The first gap of a non-separable three-dimensional optical lattice, without searching the zone

An atom in the infinite continuum has H = −(∂x² + 1.5∂y² + 2∂z²) + V, of period 2π in each coordinate, with

V = −2.5 C₁ − 2.5 C₂ − 2.5 C₃ + 0.4 C₄ − 0.4 C₅ − 0.8 C₆ − 0.8 C₇ − 0.3 C₈
C₁ = cos x
C₂ = cos y
C₃ = cos z
C₄ = cos x cos y
C₅ = cos 2y
C₆ = cos x cos 2y
C₇ = cos x cos y cos z
C₈ = cos 2y cos z

All quantities are dimensionless, and Eₙ(k) is the nth Bloch level. Bound Δ = min E₂(k) − max E₁(k).

Bounds are rounded outwards (lower ones down, upper ones up). Percentages and bounds on Δ come from the printed numbers.

First compare with separable potentials. For factors in [−1, 1], a product falls short of 1 by at most the sum of their shortfalls, and is at most the mean of their squares. Both bounds are exact at the origin:

−1 + cos x + cos y ≤ C₄ ≤ 1/2 + (1/4) cos 2x + (1/4) cos 2y
−1 + cos x + cos 2y ≤ C₆ ≤ 1/2 + (1/4) cos 2x + (1/4) cos 4y
−2 + cos x + cos y + cos z ≤ C₇ ≤ 1/2 + (1/6) cos 2x + (1/6) cos 2y + (1/6) cos 2z
−1 + cos 2y + cos z ≤ C₈ ≤ 1/2 + (1/4) cos 4y + (1/4) cos 2z
V ≥ V₋ = −1.35 − 2.1 cos x − (1/3) cos 2x − 2.1 cos y − (8/15) cos 2y − 0.275 cos 4y − 2.5 cos z − (5/24) cos 2z
V ≤ V₊ = 2.9 − 4.1 cos x + 0.1 cos 2x − 3.3 cos y − 1.4 cos 2y − 3.6 cos z

Their bands are sums of one-dimensional bands, whose edges are periodic or antiperiodic levels. Leaving out the constants:

axis | V₋: band 1 starts above | V₋: band 2 starts above | V₊: band 1 ends below
x | −1.266 | 0.678 | −2.687
y | −1.121 | 1.110 | −2.408
z | −1.126 | 1.309 | −1.830

So E₁ ≤ 2.9 − 2.687 − 2.408 − 1.83 = −4.025 and, exciting along x, E₂ ≥ −1.35 + 0.678 − 1.121 − 1.126 = −2.919. That proves Δ ≥ 1.106.

Next put walls at x, y, z = ±π. Every Bloch state is allowed by free (Neumann) walls, and every state within hard (Dirichlet) walls obeys any Bloch condition. So at all k, E₂ is at least the second free level N₂, and E₁ at most the first hard level D₁. The box's states separate by parity. Term by term V ≥ −(2.5×1 + 2.5×1 + 2.5×1 + 0.4×1 + 0.4×1 + 0.8×1 + 0.8×1 + 0.3×1) = −10.2, and subdividing the cell proves V ≥ v = −9.41.

The factor cosⁿ(x/2) vanishes on the walls, and has ⟨−∂x²⟩ = n²/(8n − 4) and ⟨cos hx⟩ = n!²/[(n − h)!(n + h)!]. The product with n = 4, 5 and 3 has kinetic energy 4/7 + 25/24 + 9/10, and ⟨C₁⟩ = 4/5, ⟨C₂⟩ = 5/6, ⟨C₃⟩ = 3/4, ⟨C₄⟩ = 2/3, ⟨C₅⟩ = 10/21, ⟨C₆⟩ = 8/21, ⟨C₇⟩ = 1/2 and ⟨C₈⟩ = 5/14. So D₁ ≤ −4.180, which with the bound from V₋ gives Δ ≥ 1.261.

N₂ is the least of the second all-even free level and the other parities' lowest ones.

In large bases of sines and cosines, Ritz's method and a Schur complement, with V ≥ −9.41 on the omitted functions, give:

walls | first function | its energy | lowest level | second level
free | 1 | 0 | [−4.310, −4.309] | [−0.601, −0.600]
free | sin(z/2) | 1.75 | [−1.556, −1.555] | –
free | sin(y/2) | 1.625 | [−1.248, −1.247] | –
free | sin(x/2) | 1.5 | [−2.18590, −2.18589] | –
free | sin(y/2) sin(z/2) | 3.375 | [0.994, 0.995] | –
free | sin(x/2) sin(z/2) | 3.25 | [0.355, 0.356] | –
free | sin(x/2) sin(y/2) | 3.225 | [0.565, 0.566] | –
free | sin(x/2) sin(y/2) sin(z/2) | 5.075 | [2.820, 2.821] | –
hard | cos(x/2) cos(y/2) cos(z/2) | −2.625 | [−4.28010, −4.28009] | –

So N₂ ≥ −2.18590, from the sin(x/2) level, D₁ ≤ −4.28009, and Δ ≥ 2.09419. Conversely, E₂ ≤ −2.18589 at k = (1/2, 0, 0) and E₁ ≥ −4.28010 at (1/2, 1/2, 1/2), so Δ ≤ 2.09421. Reflected in the walls, a box's states are Bloch states, and here the walls lose nothing within the precision. Smaller bases, with at least one function for each level, fall short of that upper bound on Δ as follows.

kinetic energy up to | free functions | N₂ ≥ | D₁ ≤ | Δ ≥ | relative shortfall | time
1 | 9 | −8.53 | −2.62 | −5.91 | 382% | 35 ms
2.5 | 21 | −7.37 | −2.62 | −4.75 | 327% | 0.1 s
5 | 48 | −5.09 | −3.60 | −1.49 | 171% | 37 ms
10 | 115 | −2.48 | −4.12 | 1.64 | 22% | 50 ms
20 | 287 | −2.1878 | −4.2765 | 2.0887 | 0.26% | 56 ms
40 | 754 | −2.18590 | −4.28008 | 2.09418 | 0.0014% | 0.3 s

Moving one pair of walls to 0 and 2π gives N₂ ≥ −4.308 and D₁ ≤ −2.149 for x; N₂ ≥ −4.304 and D₁ ≤ −1.202 for y; N₂ ≥ −4.287 and D₁ ≤ −1.542 for z. Each of these fails to separate the bands.